Certified correlations of the spin-1 XXZ chain with single-ion anisotropy

Each site n ∈ ℤ has a spin Sₙ of length 1 (ħ = 1), and

H = Σₙ [SˣₙSˣₙ₊₁ + SʸₙSʸₙ₊₁ + 3 SᶻₙSᶻₙ₊₁ + 0.25 (Sᶻₙ)²].

Bound the mean of O = (Sᶻₙ)², averaged over n, in every ground state, and then other correlations.

Bounds, including those on probabilities, are rounded outwards (lower ones down, upper ones up). Widths and probabilities come from the printed bounds.

The spectrum of O runs from 0 to 1. A matrix-product state of bond dimension χ = 16 has energy at most U = −2.8694 per site. A ground state of H is a trial state for H + tΣₙO, so if that operator's energy is at least L(t), then t⟨O⟩ ≥ L(t) − U.

For t = 1, that operator is the sum of the translates of

K = 0.5 (Sˣ₁Sˣ₂ + Sʸ₁Sʸ₂) + 0.5 (Sˣ₂Sˣ₃ + Sʸ₂Sʸ₃) + 1.5 Sᶻ₁Sᶻ₂ + 1.5 Sᶻ₂Sᶻ₃ + (Sᶻ₁)² − 0.75 (Sᶻ₂)² + (Sᶻ₃)².

The sectors of K begin at −1.903 for total Sᶻ = 0, −1.9533 for ±1, 1.157 for ±2 and 4.25 for ±3. The lowest is a root of 64λ⁴ + 16λ³ − 276λ² − 29λ + 184. So ⟨O⟩ ≥ (−1.954 + 2.8694)/1 ≥ 0.915.

For t = −2, take

K = 0.25 (Sˣ₁Sˣ₂ + Sʸ₁Sʸ₂) + 0.5 (Sˣ₂Sˣ₃ + Sʸ₂Sʸ₃) + 0.25 (Sˣ₃Sˣ₄ + Sʸ₃Sʸ₄) + 0.75 Sᶻ₁Sᶻ₂ + 1.5 Sᶻ₂Sᶻ₃ + 0.75 Sᶻ₃Sᶻ₄ + 0.625 (Sᶻ₁)² − 1.5 (Sᶻ₂)² − 1.5 (Sᶻ₃)² + 0.625 (Sᶻ₄)².

The lowest sectors of K begin at −4.83504 for total Sᶻ = 0, −4.725 for ±1 and −3.381 for ±2. So ⟨O⟩ ≤ (−4.836 + 2.8694)/(−2) ≤ 0.984.

Averaged over translations, any state's density matrix on S₁…S₅ has equal marginals on its first and last four spins. Minimizing the energy over all such matrices, at round values of t picked with hindsight from the optimization below, gives:

t | L(t) | ⟨O⟩
−1 | −3.848 | ≤ 0.979
−0.5 | −3.359 | ≤ 0.980
−0.2 | −3.0657 | ≤ 0.982
0.2 | −2.6779 | ≥ 0.957
0.5 | −2.389 | ≥ 0.960
1 | −1.913 | ≥ 0.956

With t optimized for each side, and shown rounded, the interval closes as follows. Each row rests on separate certificates, which are not printed. Widths are fractions of the operator's spectral range.

cluster | L(0) | best t (lower, upper) | ⟨O⟩ | width | time
S₁S₂ | −3.348 | 2.579, −29 | 0.530 to 0.999 | 47% | 0.04 s
S₁S₂S₃ | −2.898 | 1.1, −2.8 | 0.917 to 0.987 | 7.0% | 0.07 s
S₁…S₄ | −2.884 | 0.79, −1.6 | 0.931 to 0.983 | 5.2% | 0.1 s
S₁…S₅ | −2.8715 | 0.45, −0.59 | 0.960 to 0.978 | 1.8% | 0.5 s

Without any U, S₁…S₅ allows 0 to 1; with U = −2.74999 (χ = 1), 0.873 to 1; with U = −2.8681 (χ = 2), 0.958 to 0.980.

The same method bounds other means. The last two columns, from the density matrix that gives L(0) and from the trial state, are uncertified.

operator | spectral range | proved on S₁…S₅ | width | at L(0) | trial state
SˣₙSˣₙ₊₁ + SʸₙSʸₙ₊₁ | 2.828 | −0.288 to −0.217 | 2.5% | −0.252 | −0.243
SᶻₙSᶻₙ₊₁ | 2 | −0.966 to −0.940 | 1.3% | −0.954 | −0.957
(Sᶻₙ)² | 1 | 0.960 to 0.978 | 1.8% | 0.970 | 0.971
SᶻₙSᶻₙ₊₂ | 2 | 0.919 to 0.954 | 1.8% | 0.938 | 0.941
SˣₙSˣₙ₊₂ + SʸₙSʸₙ₊₂ | 2.828 | 0.022 to 0.046 | 0.85% | 0.033 | 0.030
SᶻₙSᶻₙ₊₃ | 2 | −0.954 to −0.919 | 1.8% | −0.938 | −0.941
SˣₙSˣₙ₊₃ + SʸₙSʸₙ₊₃ | 2.828 | −0.050 to 0.018 | 2.4% | −0.012 | −0.008

These averages over n have consequences. The spin Sₙ has z component 0 with mean probability 2.2 to 4.0%. The sign of ⟨SˣₙSˣₙ₊₃ + SʸₙSʸₙ₊₃⟩ stays open.